Ground-state bootstrap of an anharmonic well in a magnetic field

A spinless particle of unit mass and charge moves in ℝ², with ħ = 1, in a uniform field B = 2 across the plane. H = ½(p − A)² + V, with A = ½B(−y, x) and
  V = (x² + y²) + 0.1(x² + y²)² + x²y² − x.
Bound the ground energy E₀ on both sides.

Bounds, including those on V and trial energies, are rounded outwards (lower ones down, upper ones up). Widths, growth factors and percentages come from the printed numbers, and keep two significant digits.

Expanded,
  H = 0.5p_x² + 0.5p_y² − xp_y + yp_x + 0.1x⁴ + 1.2x²y² + 0.1y⁴ + 1.5x² + 1.5y² − x.
Means are averaged over the symmetry y → −y with complex conjugation. The equations of motion are
  i[H, x] = p_x + y
  i[H, y] = p_y − x
  i[H, p_x] = p_y − 0.4x³ − 2.4xy² − 3x + 1
  i[H, p_y] = −p_x − 2.4x²y − 0.4y³ − 3y
and stationarity gives
  O = y: ⟨p_y⟩ − ⟨x⟩ = 0
  O = p_x: ⟨p_y⟩ − 0.4⟨x³⟩ − 2.4⟨xy²⟩ − 3⟨x⟩ + 1 = 0
  O = xy: ⟨xp_y⟩ + ⟨yp_x⟩ − ⟨x²⟩ + ⟨y²⟩ = 0
  O = xp_x: ⟨p_x²⟩ + ⟨xp_y⟩ + ⟨yp_x⟩ − 0.4⟨x⁴⟩ − 2.4⟨x²y²⟩ − 3⟨x²⟩ + ⟨x⟩ = 0
  O = yp_y: ⟨p_y²⟩ − ⟨xp_y⟩ − ⟨yp_x⟩ − 2.4⟨x²y²⟩ − 0.4⟨y⁴⟩ − 3⟨y²⟩ = 0
No operator lowers the ground energy, so ⟨O†[H, O]⟩ ≥ 0:
  O = x − iy: −⟨xp_y⟩ + ⟨yp_x⟩ + ⟨x²⟩ + ⟨y²⟩ + 1 ≥ 0
  O = p_x + ip_y: −⟨p_x²⟩ − ⟨p_y²⟩ + 0.4⟨x³p_y⟩ − 2.4⟨x²yp_x⟩ + 2.4⟨xy²p_y⟩ − 0.4⟨y³p_x⟩ + 3⟨xp_y⟩ − 3⟨yp_x⟩ − ⟨p_y⟩ + 1.8⟨x²⟩ + 1.8⟨y²⟩ + 3 ≥ 0
  O = p_x − ip_y: ⟨p_x²⟩ + ⟨p_y²⟩ − 0.4⟨x³p_y⟩ + 2.4⟨x²yp_x⟩ − 2.4⟨xy²p_y⟩ + 0.4⟨y³p_x⟩ − 3⟨xp_y⟩ + 3⟨yp_x⟩ + ⟨p_y⟩ + 1.8⟨x²⟩ + 1.8⟨y²⟩ + 3 ≥ 0
  O = p_x − ix: −⟨p_x²⟩ + ⟨xp_y⟩ − ⟨yp_x⟩ − 0.4⟨x⁴⟩ − 2.4⟨x²y²⟩ − 2.4⟨x²⟩ + 1.2⟨y²⟩ + ⟨x⟩ + 2 ≥ 0
  O = p_y − iy: −⟨p_y²⟩ + ⟨xp_y⟩ − ⟨yp_x⟩ − 2.4⟨x²y²⟩ − 0.4⟨y⁴⟩ + 1.2⟨x²⟩ − 2.4⟨y²⟩ + 2 ≥ 0
Products of x and p are Weyl-ordered.

The lowest Landau level and V ≥ −0.245, which a sum of squares proves, give E₀ ≥ 0.755. With mixed moments, H equals 1.59 + v†Gv, where the positive pivots of G's Gaussian elimination show that it is a sum of squares:
  v = (p_y, ip_x, y², ixy, x², iy, x, 1), G = [0.5, −0.271, 0, −0.177, 0, −0.873, −0.5, 0; −0.271, 0.5, 0.0363, 0, 0.0364, 0.5, 0.89, −0.229; 0, 0.0363, 0.1, −0.01, 0.0971, 0.003, 0.002, −0.0647; −0.177, 0, −0.01, 1.0058, −0.01, −0.002, 0.009, 0.062; 0, 0.0364, 0.0971, −0.01, 0.1, 0.003, 0, −0.0644; −0.873, 0.5, 0.003, −0.002, 0.003, 1.6294, 0.921, −0.018; −0.5, 0.89, 0.002, 0.009, 0, 0.921, 1.6288, −0.3751; 0, −0.229, −0.0647, 0.062, −0.0644, −0.018, −0.3751, 0.173], pivots ≈ 0.50, 0.35, 0.096, 0.92, 0.0057, 0.0025, 8.8×10⁻⁴, 0.0065
So E₀ ≥ 1.59.

By themselves, squares O†O with O above weight 2 add nothing, since their leading terms can't cancel. They count in the rows that impose both ⟨O†O⟩ ≥ 0 and ⟨O†[H, O]⟩ ≥ 0. The weights are 1 for x and y and 2 for each momentum. The table has the least and greatest ⟨H⟩ that the constraints allow, for all O up to a weight, from exactly checked semidefinite duals. The width between them is relative to E₀ − min V ≈ 1.93.

constraints | free moments | lower | upper | width | seconds
squares only | 16 | 1.597 | none | — | 0.01
both, weight 2 | 13 | 1.597 | 1.85 | 0.13 | 0.03
both, weight 3 | 27 | 1.68461 | 1.6893 | 0.0024 | 0.08
both, weight 4 | 43 | 1.6850606 | 1.685081 | 1.1×10⁻⁵ | 0.3
both, weight 5 | 70 | 1.68506175 | 1.68506177 | 1.0×10⁻⁸ | 2

A trial state with 46 oscillator states a mode gives E₀ ≤ 1.68506176. With constraints left out at weight 3, each bound's distance from the opposite end of the best interval, [1.68506175, 1.68506176], grows by the factor in brackets:

restriction | lower | upper
momenta appear in no product | 1.6809 (×9.2) | 1.84 (×37)
no O above weight 2 mixes variables | 1.627 (×130) | 1.750 (×15)
⟨O†[H, O]⟩ ≥ 0 only to weight 2, stationarity kept | 1.597 (×190) | 1.85 (×39)
⟨O†O⟩ only to weight 2 | 1.597 (×190) | 1.83 (×34)

With ⟨H⟩ at most the trial state's energy, the constraints bound other means, beside uncertified values.

mean of | certified at weight 3 | an optimum with squares only
L = xp_y − yp_x | [0.1215, 0.1235] | 0.11
x² + y² | [0.6192, 0.6212] | 0.65
x | [0.3460, 0.3478] | 0.33
x² − y² | [0.1244, 0.1256] | 0.12
(x² + y²)² | [0.7306, 0.7362] | 0.55

The trial states (x + iy)ᵐ exp(−(x² + y²)/4v) have energies
  m = 0: 0.25/v + 3v + 1.8v² ≤ 1.863 at v = 0.25
  m = 1: 0.5/v − 1 + 6v + 5.4v² ≤ 2.835 at v = 0.24
At B = 0, weight 3 and a trial state put the ground energy in [1.41935, 1.42021], so the diamagnetic shift is in [0.264851, 0.265712]. Keeping the zero-field state adds B²⟨x² + y²⟩/8 ≈ 0.3401, which is 28% above the shift's upper bound. In other fields, at weight 3:

B | E₀ | ⟨xp_y − yp_x⟩
1 | [1.4890, 1.4951] | [0.0573, 0.0616]
3 | [1.9761, 1.9795] | [0.1933, 0.1986]
4 | [2.3329, 2.3353] | [0.2743, 0.2793]